Ising chain, with J₁, J₂, J₄ and h

An infinite chain has spins σ = ±1. The energy is the sum over i of w = J₁σᵢ₋₁σᵢ + J₂σᵢ₋₂σᵢ + J₄σᵢ₋₄σᵢ − hσᵢ. Bound the least energy per site, E₀, over all sequences, for (J₁, J₂, J₄, h) = (2, 3, −2, 2), (4, 1, −2, 5) and (2, 1, 2, 4).

A sequence is a walk v → v′ on 16 states, the last four symbols, and w(x) is the cost of appending x. For any function u, u(v′) − u(v) telescopes, so E₀ ≥ min [w + u(v′) − u(v)] over all steps. Any cycle's mean cost is an upper bound, and the best u reaches the minimum mean cycle.

For (2, 3, −2, 2), no step is cheaper than appending + to ++−−, so E₀ ≥ −2 − 3 − 2 − 2 = −9. Howard's policy iteration chooses one step p from each state, at first the cheapest. It keeps the best cycle, reroutes the states that miss it, and solves u(v) = w − (cycle mean) + u(v′) along p. The next round takes the steps of least w + u(v′). The table gives each round's p, after rerouting, and its u.

v | w(+) | w(−) | p₁ | u₁ | p₂ | u₂
++++ | 1 | −1 | − | 14 | − | 12
+++− | −3 | 3 | + | 10 | − | 8
++−+ | −5 | 5 | + | 8 | + | 8
++−− | −9 | 9 | + | 0 | + | 0
+−++ | 1 | −1 | − | 8 | − | 8
+−+− | −3 | 3 | + | 14 | − | 12
+−−+ | −5 | 5 | + | 4 | + | 4
+−−− | −9 | 9 | + | 4 | + | 4
−+++ | 5 | −5 | − | 10 | − | 8
−++− | 1 | −1 | − | 4 | − | 4
−+−+ | −1 | 1 | + | 12 | + | 12
−+−− | −5 | 5 | + | 4 | + | 4
−−++ | 5 | −5 | − | 4 | − | 4
−−+− | 1 | −1 | − | 8 | − | 8
−−−+ | −1 | 1 | + | 8 | + | 8
−−−− | −5 | 5 | + | 8 | + | 8

Gaps are relative to the full range of the energy per site, from the minimum to the maximum mean cycle, 10.
Round 1: repeating (++−−) gives E₀ ≤ −5. A worst step, +++− → ++−−, gives E₀ ≥ 3 − 10 = −7, a gap of 20%.
Round 2: repeating (++−−) gives E₀ ≤ −5. Take u = u₂. Then no excess Δ = w + u(v′) − u(v) + 5 is negative:

v | u | Δ(+) | Δ(−)
++++ | 12 | 6 | 0
+++− | 8 | 2 | 0
++−+ | 8 | 0 | 14
++−− | 0 | 0 | 18
+−++ | 8 | 6 | 0
+−+− | 12 | 2 | 0
+−−+ | 4 | 0 | 14
+−−− | 4 | 0 | 18
−+++ | 8 | 14 | 0
−++− | 4 | 10 | 0
−+−+ | 12 | 0 | 6
−+−− | 4 | 0 | 10
−−++ | 4 | 14 | 0
−−+− | 8 | 10 | 0
−−−+ | 8 | 0 | 6
−−−− | 8 | 0 | 10

Δ vanishes along ++−− → +−−+ → −−++ → −++− → ++−−, which repeats (++−−), so E₀ = J₄ − J₂ = −5. No other cycle ties. A cheapest fault, …(++−−) ++−++−− (++−−)…, pays 10 on −++− → ++−+. Now vary h ≥ 0 alone. As E₀ is concave, certificates at the crossings and limits (not shown) prove the whole table.

a ground state | E₀ | range
(++−−) | −5 | 0 ≤ h ≤ 6
(+++−) | (−4 − h)/2 | 6 ≤ h ≤ 10
(+) | 3 − h | h ≥ 10

For (4, 1, −2, 5), no step is cheaper than appending + to ++−−, so E₀ ≥ −4 − 1 − 2 − 5 = −12.

v | w(+) | w(−) | p₁ | u₁ | p₂ | u₂ | p₃ | u₃
++++ | −2 | 2 | − | 13/2 | − | 11 | − | 11
+++− | −10 | 10 | + | 0 | + | 4 | + | 4
++−+ | −4 | 4 | + | 11/2 | − | 9 | − | 9
++−− | −12 | 12 | + | −1/2 | + | 5 | + | 5
+−++ | −2 | 2 | + | 5 | + | 10 | + | 10
+−+− | −10 | 10 | + | 4 | + | 0 | + | 0
+−−+ | −4 | 4 | + | 7 | + | 12 | + | 12
+−−− | −12 | 12 | + | 7/2 | + | 9 | + | 2
−+++ | 2 | −2 | − | 5/2 | − | 7 | − | 7
−++− | −6 | 6 | + | 4 | + | 8 | + | 8
−+−+ | 0 | 0 | + | 19/2 | − | 5 | − | 5
−+−− | −8 | 8 | + | 7/2 | + | 9 | + | 9
−−++ | 2 | −2 | − | 13/2 | − | 11 | − | 11
−−+− | −6 | 6 | + | 8 | + | 4 | + | 4
−−−+ | 0 | 0 | + | 11 | + | 16 | − | 9
−−−− | −8 | 8 | + | 15/2 | + | 13 | + | 6

Gaps are relative to the full range, 13.
Round 1: repeating (+++−) gives E₀ ≤ −9/2. The worst step, −+−+ → +−+−, gives E₀ ≥ 4 − 19/2 = −11/2, a gap of 7.7%.
Round 2: repeating (+−) gives E₀ ≤ −5. The worst step, −−−+ → −−+−, gives E₀ ≥ 4 − 16 = −12, a gap of 54%.
Round 3: repeating (+−) gives E₀ ≤ −5. Take u = u₃. Then no excess Δ = w + u(v′) − u(v) + 5 is negative:

v | u | Δ(+) | Δ(−)
++++ | 11 | 3 | 0
+++− | 4 | 0 | 16
++−+ | 9 | 2 | 0
++−− | 5 | 0 | 14
+−++ | 10 | 0 | 5
+−+− | 0 | 0 | 24
+−−+ | 12 | 0 | 1
+−−− | 2 | 0 | 21
−+++ | 7 | 11 | 0
−++− | 8 | 0 | 8
−+−+ | 5 | 10 | 0
−+−− | 9 | 0 | 6
−−++ | 11 | 3 | 0
−−+− | 4 | 0 | 16
−−−+ | 9 | 7 | 0
−−−− | 6 | 0 | 13

Δ vanishes along +−+− → −+−+ → +−+−, which repeats (+−), so E₀ = J₂ + J₄ − J₁ = −5. No other cycle ties. A cheapest fault, …(+−) +++−+− (+−)…, pays 10 on −+−+ → +−++. Now vary h ≥ 0 alone.

a ground state | E₀ | range
(+−) | −5 | 0 ≤ h ≤ 6
(+++−) | (−4 − h)/2 | 6 ≤ h ≤ 10
(+) | 3 − h | h ≥ 10

For (2, 1, 2, 4), no step is cheaper than appending + to −+−−, so E₀ ≥ −2 − 1 − 2 − 4 = −9.

v | w(+) | w(−) | p₁ | u₁ | p₂ | u₂
++++ | 1 | −1 | − | 2 | − | 2
+++− | −3 | 3 | + | 0 | + | 0
++−+ | −1 | 1 | + | 0 | + | 0
++−− | −5 | 5 | + | 2 | + | −6
+−++ | 1 | −1 | − | −2 | − | −2
+−+− | −3 | 3 | + | −4 | + | −4
+−−+ | −1 | 1 | + | 4 | − | −4
+−−− | −5 | 5 | + | −2 | + | −2
−+++ | −3 | 3 | + | 2 | + | 2
−++− | −7 | 7 | + | −4 | + | −4
−+−+ | −5 | 5 | + | −4 | + | −4
−+−− | −9 | 9 | + | −2 | + | −10
−−++ | −3 | 3 | + | 2 | + | 2
−−+− | −7 | 7 | + | −8 | + | −8
−−−+ | −5 | 5 | + | 0 | + | 0
−−−− | −9 | 9 | + | −6 | + | −6

Gaps are relative to the full range, 12.
Round 1: repeating (+−+) gives E₀ ≤ −3. The worst step, +−−+ → −−+−, gives E₀ ≥ 1 − 8 − 4 = −11, a gap of 67%.
Round 2: repeating (+−+) gives E₀ ≤ −3. Take u = u₂. Then no excess Δ = w + u(v′) − u(v) + 3 is negative:

v | u | Δ(+) | Δ(−)
++++ | 2 | 4 | 0
+++− | 0 | 0 | 0
++−+ | 0 | 0 | 0
++−− | −6 | 0 | 12
+−++ | −2 | 8 | 0
+−+− | −4 | 0 | 0
+−−+ | −4 | 8 | 0
+−−− | −2 | 0 | 4
−+++ | 2 | 0 | 4
−++− | −4 | 0 | 8
−+−+ | −4 | 0 | 8
−+−− | −10 | 0 | 20
−−++ | 2 | 0 | 0
−−+− | −8 | 0 | 8
−−−+ | 0 | 0 | 0
−−−− | −6 | 0 | 12

Δ vanishes along −++− → ++−+ → +−++ → −++−, which repeats (++−), so E₀ = (−J₁ − J₂ − J₄ − h)/3 = −3. Other cycles, such as (++−+−) and (++−+−−+−), have no excess either. In all, 10 steps on 8 states lie on such cycles. The largest eigenvalue of their adjacency matrix is the root 1.2521 of x⁶ − x⁴ − x³ + x² − 1, whose logarithm, 0.225, is the residual entropy per site. Now vary J₂ alone.

a ground state | E₀ | range
(+) | J₂ | J₂ ≤ −4
(++−+−) | (J₂ − 16)/5 | −4 ≤ J₂ ≤ 1
(++−) | (−8 − J₂)/3 | 1 ≤ J₂ ≤ 7
(++−−) | 2 − J₂ | J₂ ≥ 7